A Landau-level droplet of eight bosons at L = 14 with contact repulsion: bounds from smaller clusters

Eight bosons in the plane are restricted to one Landau level, with orbitals of angular momentum 0, 1, 2, … and total angular momentum L = 14, which leaves 116 states. A pair of relative angular momentum m (even) has the energy V_m = 1 at m = 0 and 0 beyond. Bound the least interaction energy E.

Bounds are rounded outwards (lower ones down, upper ones up), the certificate's constant down, and the first term of each S(x) up. Gaps come from the printed numbers.

The energy is Σ V_m n_m, where n_m ≥ 0 is the mean number of pairs with that m, so conditions on the n_m bound it from below. The m of the 28 pairs sum to 8/2 times the part of L that isn't in the centre of mass, so Σ m n_m ≤ 8·14/2 = 56, a mean m ≤ 2. That allows n₂ = 28, so it gives only E ≥ 0.

The guiding-centre structure factor at wave number √x is a mean square. Averaged over directions, that says S(x) = 4 exp(x/2) + Σ n_m L_m(x) ≥ 0, with Laguerre's L_m. With the first term rounded up, that optimum has S(1.5) ≈ 8.47 + 28·(−0.875) ≈ −16.0. Imposing it at 19 points up to x = 5 gives 6.34, at n₀ ≈ 6.35, n₂ ≈ 18.48 and n₆ ≈ 3.17 (rounded afterwards). The rounded certificate is V_m ≥ 0.604 − 0.129 m + 0.396 L_m(1.5) for m = 0, 2, …, 14, so E ≥ 28·0.604 − 0.129·56 − 0.396·8.47 ≥ 6.33. The unrounded certificate, which isn't printed, proves the stronger 6.34.

Clusters give another bound. Let e_k(M) be the least energy of k particles with angular momentum M. Any k of the eight have the same energy per pair as the whole, and a mean internal M ≤ 14(k − 1)/7, so the lower convex hull of e_k over all M ≤ 14 bounds that energy. Only M near the mean are listed, but the hull also takes in the others, bounded by diagonalization or by the hull for k − 1.
k = 3, mean M ≤ 4: for M = 0 to 9, e₃ ≥ 3, 3, 1.5, 0.75, 0.75, 0.75, 0, 0, 0, 0. The one internal state at M = 3 has (3 V₀ + 9 V₂)/4. The hull rests on M = 3 and 6, so E ≥ (28/3)·[(2/3)·0.75 + (1/3)·0] ≥ 4.66.
k = 4, mean M ≤ 6: for M = 1 to 11, e₄ ≥ 5.9999, 4, 3, 2, 1.9999, 1.3818, 1.3749, 0.6635, 0.6635, 0.6635, 0.6635. The hull rests on M = 4 and 8, so E ≥ (28/6)·[(1/2)·2 + (1/2)·0.6635] ≥ 6.21.
k = 5, mean M ≤ 8: for M = 3 to 13, e₅ ≥ 6.25, 5, 3.75, 3.7499, 3.547, 2.3764, 2.2579, 1.8005, 1.8005, 1.2296, 1.2296. The hull rests on M = 8, so E ≥ (28/10)·2.3764 ≥ 6.65.
k = 6, mean M ≤ 10: for M = 5 to 14, e₆ ≥ 7.5, 6, 5.9999, 5.2123, 4.5863, 3.87, 3.8344, 3.1281, 3.1281, 2.6938. The hull rests on M = 10, so E ≥ (28/15)·3.87 ≥ 7.22.
k = 7, mean M ≤ 12: for M = 7 to 14, e₇ ≥ 8.75, 8.7499, 8.1539, 6.9697, 6.4215, 5.7553, 5.7553, 4.9103. The hull rests on M = 12, so E ≥ (28/21)·5.7553 ≥ 7.67.

From above, the best single configuration, in the orbitals 1⁷ 7¹ (exponents are occupations), has n₀, n₂, …, n₁₄ ≈ 10.94, 13.56, 0, 3.06, 0.44, 0, 0, 0 and, from all its unrounded n_m, E ≤ 10.94. Diagonalization gives 7.93, 14.55, 3.35, 1.95, 0.22, 0.01, 9×10⁻⁵, 2×10⁻⁶ and E ≤ 7.93.
bound | largest matrix | E ≥ | gap/7.93 | time
pairs | 1 | 0.00 | 100% | –
pairs and S(x) | 1 | 6.34 | 20% | 2 ms
k = 3 | 12 | 4.66 | 41% | 10 ms
k = 4 | 27 | 6.21 | 22% | 10 ms
k = 5 | 57 | 6.65 | 16% | 20 ms
k = 6 | 90 | 7.22 | 9.0% | 20 ms
k = 7 | 105 | 7.67 | 3.3% | 20 ms

For L = 11 to 16, the best of these methods, rerun at each L, put E in [9.74, 10.10], [9.04, 9.23], [8.35, 8.86], [7.67, 7.93], [7.17, 7.68], [6.67, 7.06]. So it falls strictly on reaching L = 12, 13, 14 and 16, where the lowest state can't be a centre-of-mass excitation.